Temple's bound with a proved gap for a C₈H₆ hydrocarbon with one triangle and one hexagon in the Hubbard model

The molecule is C₈H₆, with the SMILES C=C1C=CC=C2C=C21. Its eight carbons, numbered in that order, have one π orbital each, and the nine bonds are 1–2–…–8, 2–8 and 6–8. The Hamiltonian is H = −t Σ hᵢⱼ + U Σ nᵢ↑nᵢ↓, where hᵢⱼ = Σσ (c†ᵢσ cⱼσ + h.c.) hops along a bond. Here t = 1 and U = 0.75, so energies are in units of t.

With eight π electrons and total spin 0, this finite lattice model has 1,764 multiplets, with energies E₀ ≤ E₁ ≤ …. We bound E₀ from both sides, using only products of the Hamiltonian with vectors.

Bounds are rounded outwards: lower ones (including Temple's ρ) down, and upper ones (the mean energies) up. Differences and percentages come from the printed numbers.

Temple's inequality says that a state with mean energy m and variance σ² gives E₀ ≥ m − σ²/(ρ − m), provided that m < ρ ≤ E₁. It follows from ⟨(H − E₀)(H − ρ)⟩ ≥ 0. A Ritz value for E₁ is an upper bound, so it can't serve as ρ. But the repulsion is positive, so no level Eⱼ falls as U grows, and at U = 0 all are known. The Hückel levels are −2.4597, −1.4934, −1.2369, −0.1027, 0.6712, 1, 1.5183 and 2.1031. Listing their occupations from the lowest up, the free singlets begin:

level | occupations | energy
E₀ | 2222 | −10.5854
E₁ | 22211 | −9.8115
E₂ | 222101 | −9.4827
E₃ | 22202 | −9.0376
E₄ | 2221001 | −8.9644
E₅ | 222011 | −8.7088
E₆ | 22121 | −8.6773
E₇ | 21221 | −8.4208

The free E₁ gives ρ = −9.812, but at U = 0.75 the best trial state has m = −9.111664, which is above it. So start from E₇ ≥ −8.421 and raise U in steps, with the start and the steps planned from the numerical low spectrum up to the final U. Eⱼ ≥ x means that at most j levels lie below x, so finding i of them in a window under x leaves at most j − i below the window, there and at all larger U. Residuals verify each value to 10⁻⁴ (0.02 s in all, without the planning).

U | known | eigenvalues found below that | conclusion
0.1 | E₇ ≥ −8.421 | −8.4680, −8.5107 | E₅ ≥ −8.511
0.2 | E₅ ≥ −8.511 | −8.5544, −8.6310 | E₃ ≥ −8.632
0.4 | E₃ ≥ −8.632 | −8.6988 | E₂ ≥ −8.699
0.55 | E₂ ≥ −8.699 | −8.7054 | E₁ ≥ −8.706

So ρ = −8.706 is valid at U = 0.75, whereas such a chain from E₃ or E₅ is estimated to end near −9.10 or −8.90. The trial states are Lanczos vectors grown from the free ground singlet, which has Σ⟨nᵢ↑nᵢ↓⟩ = 0.4305 + 0.2504 + 0.3313 + 0.2296 + 0.3640 + 0.1740 + 0.1323 + 0.1637 = 2.0758, and so m ≈ −10.5854 + 0.75×2.0758. The tridiagonal matrix begins with −9.03, −3.50, −3.54, −0.93, −0.42 on its diagonal and 0.61, 2.00, 3.28, 4.31 beside it. Lehmann's bound is Temple's for the vector of the same Krylov space that makes it highest. Widths are shares of the 0.0831 that m gains in all.

Lanczos steps | m ≥ E₀ | σ² | ρ − m | Temple | width | Lehmann | width
0 | −9.0286 | 0.371 | 0.3226 | −10.18 | 1386% | −10.18 | 1386%
1 | −9.094 | 0.0466 | 0.388 | −9.22 | 152% | −9.21 | 140%
2 | −9.104 | 0.0211 | 0.398 | −9.158 | 65% | −9.139 | 42%
3 | −9.108 | 0.0110 | 0.402 | −9.136 | 34% | −9.123 | 18%
4 | −9.1099 | 0.00574 | 0.4039 | −9.125 | 18% | −9.1166 | 8.1%
6 | −9.1112 | 0.00161 | 0.4052 | −9.1152 | 4.8% | −9.1129 | 2.0%
8 | −9.11156 | 0.000404 | 0.40556 | −9.11256 | 1.2% | −9.11199 | 0.52%
10 | −9.111646 | 0.000104 | 0.405646 | −9.11191 | 0.32% | −9.11176 | 0.14%
12 | −9.111664 | 0.000015 | 0.405664 | −9.111701 | 0.045% | −9.111685 | 0.025%

Taking E₀ ≈ −9.111664, after one step the upper bound is off by 0.018 and Temple's by 0.11. The inequality allows the admixed states to sit at ρ, 0.406 above E₀, while their typical excitation energy σ²/(m − E₀) is 0.0466/0.018 ≈ 2.6. The numerical E₁ ≈ −8.327 in place of ρ would narrow Temple's last bracket by a factor of 1.93. Temple's last bound is −9.111701, and Lehmann's best gives −9.111685 ≤ E₀ ≤ −9.111664. This singlet is nondegenerate, with the next at least 0.405664 higher.